A donor in a parabolic dot

The confinement has ω_x = 0.25, ω_y = 1 and ω_z = 2. In effective atomic units and without spin, H = ½p² + 0.03125x² + ½y² + 2z² − 1/r. Enclose E, the lowest level with even parity under x → −x, even parity under y → −y and even parity under z → −z, in the 3D continuum.

Bounds, including intermediate ones, are rounded outwards (lower ones down, upper ones up). Gaps and percentages come from the printed numbers.

Expanded, H = H₀ − 1/r with H₀ = ½p² + 0.03125x² + ½y² + 2z². Its normal modes have Ω = 0.25 along x; Ω = 1 along y; Ω = 2 along z. So its spectrum in the sector starts at E₀ = 1.625.

Dropping the harmonic terms leaves the Coulomb level n = 1, so E ≥ −1/2. Giving 0.305p² to the attraction puts its level n = 1 at −0.5/0.61. Then H₀ − 0.305p² starts at 1.625·√0.39 ≥ 1.014. Together, E ≥ 0.194. From above, the trial function e^(−λr) with nℓ, abs(m) = 1s, 0 has ⟨H⟩ = 0.5λ² − λ + (81/32)/λ², and λ = 1.8 gives E ≤ 0.602.

To prove E ≥ ε, show that H − ε has no negative eigenvalue. For a share t of the kinetic energy, write H − ε = [t(p² + λ²)/2 − 1/r] + W. The bracket is diagonal in the Sturmians, which are Coulomb functions with the common exponent λ and ⟨1/r⟩ = 1. Its entries are tλn − 1, with n = radial nodes + ℓ + 1, so only the first few are negative. If W ≥ 0, then W ≥ WP(PWP)⁻¹PW for any projector P (Aronszajn), and with P on a few Sturmians that leaves a finite matrix. For one function φ, with w = ⟨s, Wφ⟩ on each Sturmian s, the determinant changes sign, so that one negative eigenvalue is lifted, if ⟨φ, Wφ⟩ + Σw²/(tλn − 1) < 0. Sturmians left out of a table have w = 0.

Take t = 0.39, λ = 2.2 and ε = 0.325. Then H₀ − 0.195p² starts at 1.625·√0.61 ≥ 1.2691. That is at least ε + tλ²/2 = 1.2688, so W ≥ 0. For the single Sturmian φ with nℓ, abs(m) = 1s, 0,
  Wφ = [1.342/r − 2.745 + 0.03125x² + ½y² + 2z²]φ.
The table has each operator's element between s and φ at λ = 1. By scaling, w is their sum with the weights −2.745/2.2 ≈ −1.2477, 0.03125/2.2³ ≈ 0.0029348, 0.5/2.2³ ≈ 0.046957 and 2/2.2³ ≈ 0.18783, plus 1.342 for s = φ.
s (nℓ, abs(m)) | overlap | x² | y² | z² | w | tλn − 1 | w²/(tλn − 1)
1s, 0 | 1 | 1 | 1 | 1 | 0.3320 | −0.142 | −0.7762
2s, 0 | −√2/2 | −3√2/2 | −3√2/2 | −3√2/2 | 0.3780 | 0.716 | 0.1996
3s, 0 | 0 | √3 | √3 | √3 | 0.4117 | 1.574 | 0.1077
3d, 2 | 0 | 3√2/2 | −3√2/2 | 0 | −0.09339 | 1.574 | 0.005541
3d, 0 | 0 | −√6/2 | −√6/2 | √6 | 0.3990 | 1.574 | 0.1011
4s, 0 | 0 | −1/2 | −1/2 | −1/2 | −0.1189 | 2.432 | 0.005813
4d, 2 | 0 | −√3/2 | √3/2 | 0 | 0.03812 | 2.432 | 6.0e-4
4d, 0 | 0 | 1/2 | 1/2 | −1 | −0.1629 | 2.432 | 0.01091
The last column and ⟨φ, Wφ⟩ = 0.3320 add up to −0.013 < 0. That lifts the bracket's only negative entry, so E ≥ 0.325.

Now P takes all Sturmians with n ≤ N. The upper bound is Rayleigh–Ritz's in the same shells, with its own λ, and both are checked in interval arithmetic.
N | functions | λ | t | lower | upper | gap/binding | seconds, given λ
1 | 1 | 2.2 | 0.39 | 0.325 | 0.61 | 0.23 | 0.01
2 | 2 | 3 | 0.24 | 0.336 | 0.50 | 0.13 | 0.01
3 | 5 | 2.4 | 0.334 | 0.361 | 0.395 | 0.027 | 0.02
5 | 14 | 3 | 0.234 | 0.3692 | 0.3753 | 0.0049 | 0.02
7 | 30 | 3 | 0.2334 | 0.37191 | 0.37249 | 4.6e-4 | 0.03
10 | 70 | 3 | 0.2334 | 0.372213 | 0.372254 | 3.3e-5 | 0.07
14 | 168 | 4 | 0.1416 | 0.3722297 | 0.37223159 | 1.5e-6 | 0.3
20 | 440 | 4 | 0.14 | 0.372231100 | 0.372231118 | 1.4e-8 | 0.5
The binding energy obeys 1.252768882 ≤ E₀ − E ≤ 1.252768900, and relative gaps use its lower end. The earlier lower bounds fall short of the best upper one by 70% (free atom), 14% (shared kinetic energy) and 3.8% (one-function projection). For a host like InAs (mass 0.023, permittivity 15) the energy unit is 2.78 meV, so this level lies about 3.48 meV below E₀.

Perturbation theory from −1/2 adds 81/32 at first order, and −22.96 (ℓ = 0) and −5415/512 (ℓ = 2) at second order. Its total, −31.5, is below the best lower bound by 2540% of the binding energy.

Keeping only the lowest angular momenta, at N = 10 and the same λ, with t searched afresh:
max ℓ | its weight in ψ at N = 20 (uncertified) | lower | upper
0 | 0.9625 | 0.351 | 0.48
2 | 0.0353 | 0.3701 | 0.3818
4 | 0.0020 | 0.37195 | 0.3734
6 | 1.6e-4 | 0.372188 | 0.37238

The best Ritz function's moments (uncertified), with the first trial's in brackets, are ⟨1/r⟩ ≈ 1.57 (1.80), ⟨x²⟩ ≈ 0.478 (0.309), ⟨y²⟩ ≈ 0.317 (0.309) and ⟨z²⟩ ≈ 0.203 (0.309).

Other levels, bounded the same way:
sector | level | lower | upper | level − E ≥ | ≤
even in x, even in y, odd in z | 1 | 2.7970 | 2.7971 | 2.4247 | 2.4249
odd in x, even in y, even in z | 1 | 1.3209 | 1.3211 | 0.9486 | 0.9489
odd in x, even in y, odd in z | 1 | 3.3851 | 3.3853 | 3.0128 | 3.0131

The sector's lowest level of H + gz² is concave in g, and its slope is the mean ⟨z²⟩. So the chords between lower bounds at ±g and E ≤ 0.372231118 enclose that mean.
g | lower at g | lower at −g | mean ≥ | ≤
0.009 | 0.374052452 | 0.370406459 | 0.20237 | 0.20274
0.0009 | 0.372413383 | 0.372048785 | 0.202516 | 0.202593
0.00009 | 0.372249330 | 0.372212870 | 0.20235 | 0.20276